Positive operators on three qubits: is AB + BA ≥ 0?

X, Y, Z are Pauli matrices, and a string is a product of them. Show that A and B are nonnegative, and decide whether AB + BA ≥ 0, as it would be for numbers.
  (a) A = 6 − X₁X₂ + 3X₁X₃ − 2Y₁Y₃; B = 5 + X₁ + 3Z₁ − X₂X₃
  (b) A = 4 + X₁X₂ − X₁X₃ − 2Y₁Y₃; B = 3 − X₁ + Z₁ − X₂X₃
  (c) A = 9 − X₁X₂ − 3X₁X₃ − 4Y₁Y₃; B = 9 + 4X₁ − 4Z₁ + 3X₂X₃
  (d) A = 6 − X₁X₂ − 3X₁X₃ + 2Y₁Y₃; B = 8 − 4X₁ − 2Z₁ + 2X₂X₃

Bounds are rounded outwards (lower ones down, upper ones up).

(a) A sum Σ aP of mutually anticommuting strings squares to Σ a², so it is at least −√(Σ a²). Splitting the terms into such groups,
  −X₁X₂ − 2Y₁Y₃ ≥ −√(1 + 4) = −√5
  3X₁X₃ ≥ −3
and A ≥ 3 − √5 ≥ 0.76. Likewise
  X₁ + 3Z₁ ≥ −√(1 + 9) = −√10
  −X₂X₃ ≥ −1
and B ≥ 4 − √10 ≥ 0.83. If A and B commuted, that would settle it. But AB − BA = 6iY₁X₂ − 18iY₁X₃ + 4iZ₁Y₃ − 12iX₁Y₃ − 4iY₁X₂Z₃.

Anticommuting pairs drop out of the symmetric product: AB + BA = 60 − 2X₂ + 32X₁X₃ − 16X₁X₂ + 6X₃ − 20Y₁Y₃ + 12X₁ + 36Z₁ − 12X₂X₃. The question is whether M = AB + BA = 60 + 2H is nonnegative, where H = −X₂ + 16X₁X₃ − 8X₁X₂ + 3X₃ − 10Y₁Y₃ + 6X₁ + 18Z₁ − 6X₂X₃.

Take these blocks side by side (unnormalized, with Z = 1 on ↑):
  3|↑↑⟩ − |↓↑⟩ − 6|↓↓⟩ on sites 1 and 3, with ⟨X₁⟩ = −3/23, ⟨Z₁⟩ = −14/23, ⟨X₃⟩ = 6/23, ⟨X₁X₃⟩ = −18/23, ⟨Y₁Y₃⟩ = 18/23
  |↑⟩ + |↓⟩ on site 2, with ⟨X₂⟩ = 1
A term's mean is the product of its parts' means in the blocks. This gives ⟨H⟩ = −1 + 16·(−18/23) − 8·(−3/23) + 3·(6/23) − 10·(18/23) + 6·(−3/23) + 18·(−14/23) − 6·(6/23) = −755/23 ≤ −32.8260. Then ⟨M⟩ = 60 + 2·(−755/23) = −130/23 ≤ −5.6521, so the inequality is false. M's least eigenvalue (uncertified) is about −5.688.

(b) Grouping the terms,
  X₁X₂ − 2Y₁Y₃ ≥ −√(1 + 4) = −√5
  −X₁X₃ ≥ −1
and A ≥ 3 − √5 ≥ 0.76. Likewise
  −X₁ + Z₁ ≥ −√(1 + 1) = −√2
  −X₂X₃ ≥ −1
and B ≥ 2 − √2 ≥ 0.58. But AB − BA = −2iY₁X₂ + 2iY₁X₃ − 4iZ₁Y₃ − 4iX₁Y₃ − 4iY₁X₂Z₃.

Now AB + BA = 24 − 2X₂ − 8X₁X₃ + 8X₁X₂ + 2X₃ − 12Y₁Y₃ − 8X₁ + 8Z₁ − 8X₂X₃. The question is whether M = AB + BA = 24 + 2H is nonnegative, where H = −X₂ − 4X₁X₃ + 4X₁X₂ + X₃ − 6Y₁Y₃ − 4X₁ + 4Z₁ − 4X₂X₃.

Take these blocks side by side:
  2|↑↓⟩ + 3|↓↑⟩ + |↓↓⟩ on sites 1 and 3, with ⟨X₁⟩ = 2/7, ⟨Z₁⟩ = −3/7, ⟨X₃⟩ = 3/7, ⟨X₁X₃⟩ = ⟨Y₁Y₃⟩ = 6/7
  |↑⟩ + |↓⟩ on site 2, with ⟨X₂⟩ = 1
This gives ⟨H⟩ = −1 − 4·(6/7) + 4·(2/7) + 3/7 − 6·(6/7) − 4·(2/7) + 4·(−3/7) − 4·(3/7) = −88/7 ≤ −12.5714. Then ⟨M⟩ = 24 + 2·(−88/7) = −8/7 ≤ −1.1428, so the inequality is false. M's least eigenvalue is about −1.306.

(c) Grouping the terms,
  −X₁X₂ − 4Y₁Y₃ ≥ −√(1 + 16) = −√17
  −3X₁X₃ ≥ −3
and A ≥ 6 − √17 ≥ 1.87. Likewise
  4X₁ − 4Z₁ ≥ −√(16 + 16) = −4√2
  3X₂X₃ ≥ −3
and B ≥ 6 − 4√2 ≥ 0.34. But AB − BA = −8iY₁X₂ − 24iY₁X₃ + 32iZ₁Y₃ + 32iX₁Y₃ + 24iY₁X₂Z₃.

Now AB + BA = 162 − 8X₂ − 60X₁X₃ − 36X₁X₂ − 24X₃ − 72Y₁Y₃ + 72X₁ − 72Z₁ + 54X₂X₃. The question is whether M = AB + BA = 162 + 2H is nonnegative, where H = −4X₂ − 30X₁X₃ − 18X₁X₂ − 12X₃ − 36Y₁Y₃ + 36X₁ − 36Z₁ + 27X₂X₃.

Take these blocks side by side:
  2|↑↑⟩ − 5|↑↓⟩ − 3|↓↑⟩ + |↓↓⟩ on sites 1 and 3, with ⟨X₁⟩ = −22/39, ⟨Z₁⟩ = 19/39, ⟨X₃⟩ = −2/3, ⟨X₁X₃⟩ = 34/39, ⟨Y₁Y₃⟩ = 2/3
  |↑⟩ + |↓⟩ on site 2, with ⟨X₂⟩ = 1
This gives ⟨H⟩ = −4 − 30·(34/39) − 18·(−22/39) − 12·(−2/3) − 36·(2/3) + 36·(−22/39) − 36·(19/39) + 27·(−2/3) = −1194/13 ≤ −91.8461. Then ⟨M⟩ = 162 + 2·(−1194/13) = −282/13 ≤ −21.6923, so the inequality is false. M's least eigenvalue is about −22.145.

(d) Grouping the terms,
  −X₁X₂ + 2Y₁Y₃ ≥ −√(1 + 4) = −√5
  −3X₁X₃ ≥ −3
and A ≥ 3 − √5 ≥ 0.76. Likewise
  −4X₁ − 2Z₁ ≥ −√(16 + 4) = −2√5
  2X₂X₃ ≥ −2
and B ≥ 6 − 2√5 ≥ 1.52. But AB − BA = −4iY₁X₂ − 12iY₁X₃ + 16iZ₁Y₃ − 8iX₁Y₃ − 8iY₁X₂Z₃.

Now AB + BA = 96 + 8X₂ − 52X₁X₃ − 28X₁X₂ + 24X₃ + 32Y₁Y₃ − 48X₁ − 24Z₁ + 24X₂X₃. The question is whether M = AB + BA = 96 + 4H is nonnegative, where H = 2X₂ − 13X₁X₃ − 7X₁X₂ + 6X₃ + 8Y₁Y₃ − 12X₁ − 6Z₁ + 6X₂X₃.

Take these blocks side by side:
  4|↑↑⟩ + |↑↓⟩ + |↓↑⟩ + 3|↓↓⟩ on sites 1 and 3, with ⟨X₁⟩ = ⟨X₃⟩ = 14/27, ⟨Z₁⟩ = 7/27, ⟨X₁X₃⟩ = 26/27, ⟨Y₁Y₃⟩ = −22/27
  |↑⟩ − |↓⟩ on site 2, with ⟨X₂⟩ = −1
This gives ⟨H⟩ = 2·(−1) − 13·(26/27) − 7·(14/27)·(−1) + 6·(14/27) + 8·(−22/27) − 12·(14/27) − 6·(7/27) + 6·(−1)·(14/27) = −680/27 ≤ −25.1851. Then ⟨M⟩ = 96 + 4·(−680/27) = −128/27 ≤ −4.7407, so the inequality is false. M's least eigenvalue is about −4.890.